The Hartree–Fock weight in triplet HSeN, from energy moments

HSeN lies in the yz plane, with z pointing from Se to N and H on the +y side. It has Se–H = 1.49 Å, Se–N = 1.82 Å and ∠HSeN = 95°. Ĥ is the Coulomb Hamiltonian of 12 electrons (30 more are frozen) in 9 orbitals: 12a′² 13a′² 14a′² 15a′² 5a″² 16a′¹ 6a″¹ of Hartree–Fock (ROHF) in cc-pVDZ, and the 2 virtual combinations closest to the STO-3G space. Its rounded integrals define a finite-basis problem, not the continuum one. Energies are in mEh, with totals counted from E(ROHF) = −2454.760 Eh. The spin-averaged Fock levels are 12a′ −1098 (60% on N), 13a′ −838 (53% on Se), 14a′ −543 (49% on Se), 15a′ −470 (54% on Se), 5a″ −407 (93% on Se), 16a′ −190 (97% on N), 6a″ −162 (93% on N), 17a′ 269 (57% on Se) and 18a′ 349 (47% on Se). Percentages are uncertified weights of orbitals on atoms and, below, of vectors in excitations i → a of the ROHF determinant (only the largest are listed).

ψ is the lowest of 1722 ³A″ states (in Cs), with energy E₀. Bound w = |⟨Φ|ψ⟩|², for the ROHF determinant Φ, from its Lanczos coefficients a_k (diagonal) and b_k, which encode its energy moments, and a sharp floor under the second level. Bounds are rounded outwards. Widths are taken from the printed bounds; other table entries, intermediate steps and diagnostics use unrounded values.

As exceptions, (V/D)², the share of the variance and the share of the slack come from the printed numbers.

The second ³A″ level (74% 15a′ → 16a′), rounded down, is β = 84. A verified Cholesky factorization of Ĥ − β plus a rank-one term proves that only ψ lies below it (this step needs the whole matrix, and is not timed below). So w is Φ's whole weight below 84. These are the heaviest excitations in ψ, each with the norm V and mean energy D of its part of ĤΦ, and the first-order weight (V/D)² (all uncertified):
excitation | coupling V | energy D | (V/D)² | weight in ψ
5a″ → 6a″ | 0 | – | 0 | 0.0070
15a′ 5a″ → 6a″ 17a′ | 51 | 735 | 0.0048 | 0.0053
14a′ 15a′ → 17a′ 18a′ | 70 | 1123 | 0.0039 | 0.0041
15a′² → 17a′² | 66 | 932 | 0.0050 | 0.0040
14a′² → 17a′² | 69 | 1056 | 0.0043 | 0.0038

Their V² make up 26% of the variance, b₁² = 252.55². With a₁ = 0, Cantelli's inequality gives w ≥ 84²/(84² + 252.55²) ≈ 0.099. Next, a₂ = 1296.12, so the Ritz values are 648.06 ∓ √(648.06² + 252.55²) = −47.47 and 1343.59. As E₀ is below the first, averaging (Ĥ − 1343.59)² in Φ gives w ≤ (252.55² + 1343.59²)/1391.06² ≈ 0.966 (Gauss). For the other side, the pivots of the Lanczos matrix minus β start from d₁ = −84, with d₂ = 1296.12 − 84 + 252.55²/84 = 1971.4. Closing the chain with a* = β + b₂²/d₂ = 84 + 530.11²/1971.4 = 226.5 makes β an eigenvalue, with the levels −111, 84 and 1549.7 (Gauss–Radau) and the lowest eigenvector (1, −0.4395, 0.6903). No spectrum with these moments has less weight below β (Chebyshev–Markov–Stieltjes), so w ≥ 1/(1 + 0.4395² + 0.6903²) ≈ 0.598.

Repeating this for 10 steps (10 ms to find a_k and b_k), the lowest levels also enclose E₀ (Lehmann, Ritz). The last column uses the uncertified w = 0.93604:
k | a_k | b_k | d_k | a* | E₀ ≥ | E₀ ≤ | w ≥ | w ≤ | width/(1 − w)
1 | 0 | 253 | −84 | −675 | −759.4 | 0 | 0.099 | 1 | 14
2 | 1296 | 530 | 1971 | 227 | −111.1 | −47.4 | 0.598 | 0.966 | 5.8
3 | 1793 | 814 | 1566 | 507 | −66.3 | −53.2 | 0.842 | 0.955 | 1.8
4 | 2038 | 1161 | 1531 | 964 | −59.4 | −54.6 | 0.901 | 0.950 | 0.77
5 | 1970 | 1107 | 1006 | 1302 | −57.9 | −55.5 | 0.916 | 0.945 | 0.45
6 | 2635 | 1147 | 1334 | 1070 | −57.2 | −56.0 | 0.924 | 0.941 | 0.27
7 | 2513 | 1217 | 1443 | 1110 | −56.80 | −56.26 | 0.9299 | 0.9386 | 0.14
8 | 2745 | 1254 | 1634 | 1046 | −56.60 | −56.35 | 0.9331 | 0.9375 | 0.069
9 | 2311 | 1196 | 1266 | 1215 | −56.52 | −56.40 | 0.9344 | 0.9368 | 0.038
10 | 2587 | 1163 | 1373 | 1070 | −56.480 | −56.424 | 0.9351 | 0.9365 | 0.022

At k = 3, 83% of the slack is in the lower bound, whose spectrum puts 0.12 at 84. The true second level has 2.0×10⁻⁵, and the heaviest excited levels have 0.012 at 149 (78% 5a″ → 6a″), 0.0022 at 224 (37% 14a′ → 16a′) and 0.0024 at 317 (47% 15a′ → 17a′), uncertified. Lowering β to 14 or −28 would leave w ≥ 0.635 or 0.204. Knowing E₀ = −56.44 would give Eckart's w ≥ 84/140.44 ≈ 0.598, and Gordon's w ≤ 1/(1 + (56.44/252.55)²) ≈ 0.953, and then [0.892, 0.945] at k = 2, [0.924, 0.941] at k = 3 and [0.9302, 0.9377] at k = 4.

Varying Se–N, with new orbitals each time:
Se–N | b₁ | a₂ | b₂ | β | w ≥ (Cantelli) | w at k = 2 | w later | heaviest excitation
1.60 Å | 266 | 1502 | 613 | 71 | 0.066 | [0.524, 0.972] | [0.9401, 0.9429] at k = 9 | 0.60% 14a′² → 17a′²
1.82 Å | 253 | 1296 | 530 | 84 | 0.099 | [0.598, 0.966] | [0.9331, 0.9375] at k = 8 | 0.70% 5a″ → 6a″
2.10 Å | 244 | 1091 | 519 | 82 | 0.101 | [0.553, 0.957] | [0.9058, 0.9083] at k = 9 | 2.8% 15a′² → 17a′²
2.50 Å | 243 | 909 | 566 | 41 | 0.027 | [0.305, 0.941] | [0.7939, 0.7990] at k = 10 | 9.2% 15a′² → 17a′²
2.90 Å | 247 | 800 | 608 | −11 | none | [0.073, 0.926] | [0.6339, 0.6375] at k = 11 | 18% 15a′ → 17a′

So w falls at each step from 1.60 Å to 2.90 Å.